Quantum Max Cut on a triangle-free graph with 9 vertices and 16 edges

On 9 qubits, hᵢⱼ = (1 − SWAPᵢⱼ)/2 projects on a singlet. Bound the top eigenvalue λ of Σ hᵢⱼ over the 16 edges 1–2, 1–4, 1–7, 2–3, 2–5, 2–9, 3–4, 3–7, 4–5, 4–9, 5–6, 5–8, 6–7, 6–9, 7–8, 8–9.

Bounds are rounded outwards (lower ones down, upper ones up). Percentages come from the printed bounds, and the share of λ that the matching achieves is rounded down.

Any state's score bounds λ from below. A maximum cut, {1,3,5,7,9} | {2,4,6,8}, misses 1–7, 3–7, and scores 14/2 as a product state. Singlets on the matching 2–9, 3–4, 5–8, 6–7 leave 1/4 on the other edges, and score 4 + 12/4 = 7.

From above, a star of d edges has Σh ≤ (d+1)/2, so the positive parts of 2⟨h⟩ − 1 form a fractional matching. Its dual, yᵢ + yⱼ ≥ 1 with y = 1/2 on every vertex, gives λ ≤ (16 + 4.5)/2 = 10.25.

Squares of Hermitian operators are nonnegative, and expand by h² = h and {hᵢⱼ, hᵢₖ} = (hᵢⱼ + hᵢₖ − hⱼₖ)/2. Images are under the 32 symmetries generated by (6 8), (5 9), (2 4), (1 3) and (1 6)(2 5)(3 8)(4 9).
  (2 − (h₁₂ + h₁₄ + h₁₇))² = 4 − 2(h₁₂ + h₁₄ + h₁₇) − 0.5(h₂₄ + h₂₇ + h₄₇), weight 31, 4 images
  (10 − 5(h₁₂ + h₂₃) − 3(h₂₅ + h₂₉))² = 100 − 47.5(h₁₂ + h₂₃) − 31.5(h₂₅ + h₂₉) − 12.5h₁₃ − 7.5(h₁₅ + h₁₉ + h₃₅ + h₃₉) − 4.5h₅₉, weight 4, 4 images
  (5 − 2(h₁₇ + h₃₇ + h₆₇ + h₇₈))² = 25 − 10(h₁₇ + h₃₇ + h₆₇ + h₇₈) − 2(h₁₃ + h₁₆ + h₁₈ + h₃₆ + h₃₈ + h₆₈), weight 19
The weighted sum is ≥ 0, with constant 4×31×4 + 4×4×100 + 19×25 = 2571. Dropping non-edges, each coefficient of −h should reach 252:
  8 edges like 1–2: 31×2 + 4×47.5 = 252
  1–7, 3–7, 6–7, 7–8: 31×2 + 19×10 = 252
  2–5, 2–9, 4–5, 4–9: 2×4×31.5 = 252
So λ ≤ 2571/252 < 10.2024.

Diagonalization certifies 9.26556 ≤ λ ≤ 9.26557. Measured from the lower end, the stars are 11% off and these squares 10%. At level k of a hierarchy, a semidefinite program finds the best sum of squares of degree-k polynomials in Paulis or swaps:
  Pauli level 1 (8 moments): λ ≤ 13.9853, 51% off
  swap level 1 (49 moments): λ ≤ 9.4622, 2.1% off
  Pauli level 2 (49 moments): λ ≤ 9.3735, 1.2% off
  swap level 1 plus products of two edges (107 moments, 0.2 s): λ ≤ 9.26557, <0.001% off

Uncertified ⟨h⟩ at swap level 1 (in brackets, the top eigenstate), for one edge of each symmetry class: 0.64 (0.58) on 1–2, 0.55 (0.55) on 1–7, 0.55 (0.59) on 2–5. The relaxation puts 12.262 on the 36 pairs within {1…9}, where a total spin ≥ 1/2 allows (9 − 1)(9 + 3)/8 = 12. That constraint alone gives 9.3598, closing 52% of the gap.

Total spin 9/2 scores 0. For each lower total spin S, the top eigenvalue, and its bound from swap level 1 with ⟨hS²⟩ = S(S+1)⟨h⟩ imposed:
  S = 7/2, irrep [8,1], dimension 9 − 1 = 8: 3.5; bound 3.501
  S = 5/2, irrep [7,2], dimension 36 − 9 = 27: x/2 ≈ 6.062, where x² − 16x + 47 = 0; bound 6.230
  S = 3/2, irrep [6,3], dimension 84 − 36 = 48: 8.118; bound 8.266
  S = 1/2, irrep [5,4], dimension 126 − 84 = 42: x/2 ≈ 9.266, where x² − 29x + 194 = 0; bound 9.339
Only S = 1/2 has a bound reaching λ.

By the printed squares alone, the matching achieves 7/10.2024 ≥ 68.6% of λ. With an integral matching the star formula would read (16 + 4)/2 = 10, which the squares miss but diagonalization confirms.